A particle in a dodecomino with one partition

· A B C ·
· D E F G
H I J K ·
L · · · ·

A to L are unit squares. A wall of zero thickness stands between D and I. Bound the lowest eigenvalue λ of the continuum −∇² in the lettered region, with ψ = 0 on its walls. Which shared edges matter most to the lower bound?

Bounds are rounded outwards (lower ones down, upper ones up). Gaps, losses and percentages come from the printed bounds.

Enlarging the region lowers λ, so the enclosing 5×4 box gives λ ≥ π²(1/25 + 1/16) ≥ 1.011. Rounding it into a disc of the same area 12 also lowers it (Faber–Krahn), so λ ≥ 2.4048²π/12 ≥ 1.514. Along a wall-to-wall chord of length ℓ, the kinetic energy is at least π²/ℓ² per unit probability. Summed over the axis-parallel chords through a point, 1/ℓ² is 1/16 + 1/9 = 25/144 in E, F, J and K; 1/9 + 1/9 = 2/9 in B and C; 1/16 + 1/4 = 5/16 in D and H; 1/9 + 1/4 = 13/36 in A; 1/16 + 1 = 17/16 in G and I; 1/4 + 1 = 5/4 in L. So λ ≥ 25π²/144 ≥ 1.713.

The inscribed 3×2 rectangle ABCDEF gives λ ≤ 13π²/36 ≤ 3.565. A better trial state mixes the normalized ground states of three rectangles, each extended by zero: u₁ on ABCDEF (3×2, level 3.565), u₂ on BCEFJK (2×3, level 3.565) and u₃ on DEFG (4×1, level 10.49). Where they overlap, (∫uᵢuⱼ, ∫∇uᵢ·∇uⱼ) is (0.656, 1.44) for u₁u₂; (0.534, 1.65) for u₁u₃; (0.607, 1.05) for u₂u₃. These are rounded to the safe side, and ψ = 9u₁ + 10u₂ + u₃ has ∫ψ² ≥ 321.832 and ∫|∇ψ|² ≤ 965.655, so λ ≤ 3.001.

Hersch's method gives each shared edge its own number p, and adds p∫ψ² over that edge to the energy on one side and −p∫ψ² on the other, which changes nothing in total. Each square then separates into intervals with these Robin coefficients at their ends (∞ at walls), and λ is at least the lowest square's level. The table gives each interval's two coefficients and its ground state, with rounded constants and coordinates measured within the square, and adds up the exact levels, each rounded down.

square | x ends: ground state | y ends: ground state | level ≥
A | (∞, −0.6): sin(1.05x) | (−0.5, ∞): sin(1.17(1−y)) | 1.108 + 1.358 = 2.466
B | (0.6, 0.2): cos(0.848x − 0.62) | (−0.4, ∞): sin(1.26(1−y)) | 0.718 + 1.598 = 2.316
C | (−0.2, ∞): sin(1.43(1−x)) | (−0.9, ∞): sin(0.542(1−y)) | 2.050 + 0.294 = 2.344
D | (∞, −1.3): sinh(0.978x) | (∞, 0.5): sin(1.84y) | −0.956 + 3.373 = 2.417
E | (1.3, 0.3): cos(1.12x − 0.86) | (0.8, 0.4): cos(1.03y − 0.66) | 1.256 + 1.061 = 2.317
F | (−0.3, 2.7): sin(0.927(1−x) + 0.33) | (0.8, 0.9): cos(1.22y − 0.58) | 0.859 + 1.482 = 2.341
G | (−2.7, ∞): sinh(2.67(1−x)) | (∞, ∞): sin(πy) | −7.153 + 9.869 = 2.716
H | (∞, −1.9): sinh(1.80x) | (2.7, ∞): sin(2.41(1−y)) | −3.236 + 5.819 = 2.583
I | (1.9, −2.7): cosh(2.70x + 0.87) | (∞, ∞): sin(πy) | −7.313 + 9.869 = 2.556
J | (2.7, 0.3): sin(1.33x + 0.46) | (∞, −0.8): sin(0.759y) | 1.777 + 0.576 = 2.353
K | (−0.3, ∞): sin(1.35(1−x)) | (∞, −0.8): sin(0.759y) | 1.829 + 0.576 = 2.405
L | (∞, ∞): sin(πx) | (∞, −2.7): sinh(2.67y) | 9.869 − 7.153 = 2.716

Hence λ ≥ 2.316, set by B. Subdividing tightens this. Each row below uses the optimal p on its grid for the lower bound, and Rayleigh–Ritz with piecewise biquadratic functions for the upper one. Graded parts grow as 1:3:5:… from both ends.

parts per side | numbers p | functions | lower | upper | gap/upper | time
1 | 14 | 29 | 2.350 | 2.588 | 9.2% | 9 ms
2 equal | 76 | 153 | 2.401 | 2.552 | 5.9% | 30 ms
4 equal | 344 | 689 | 2.453 | 2.535 | 3.2% | 50 ms
8 equal | 1456 | 2913 | 2.485 | 2.527 | 1.7% | 0.2 s
8 graded | 1456 | 2913 | 2.503 | 2.521 | 0.71% | 0.2 s
16 graded | 5984 | 11969 | 2.5139 | 2.5195 | 0.22% | 0.8 s

The certificate's 2.316 closes 75% of the gap between the chords' 1.713 and the upper bound 2.5195.

The undivided squares give 2.350 with optimal p. Here one edge at a time is held at p = 0, a plain Neumann cut, and the others are re-optimized.

edge | size of its best p | λ ≥ | loss
F–G | 2.77 | 1.998 | 0.352
D–E | 1.30 | 2.005 | 0.345
E–J | 0.77 | 2.137 | 0.213
I–J | 2.74 | 2.173 | 0.177
F–K | 0.88 | 2.193 | 0.157
C–F | 0.83 | 2.203 | 0.147
B–E | 0.45 | 2.252 | 0.098
E–F | 0.30 | 2.288 | 0.062
A–B | 0.69 | 2.298 | 0.052
A–D | 0.46 | 2.330 | 0.020
B–C | 0.29 | 2.336 | 0.014
J–K | 0.23 | 2.342 | 0.008
H–I | 1.97 | 2.350 | <0.001
H–L | 2.77 | 2.350 | <0.001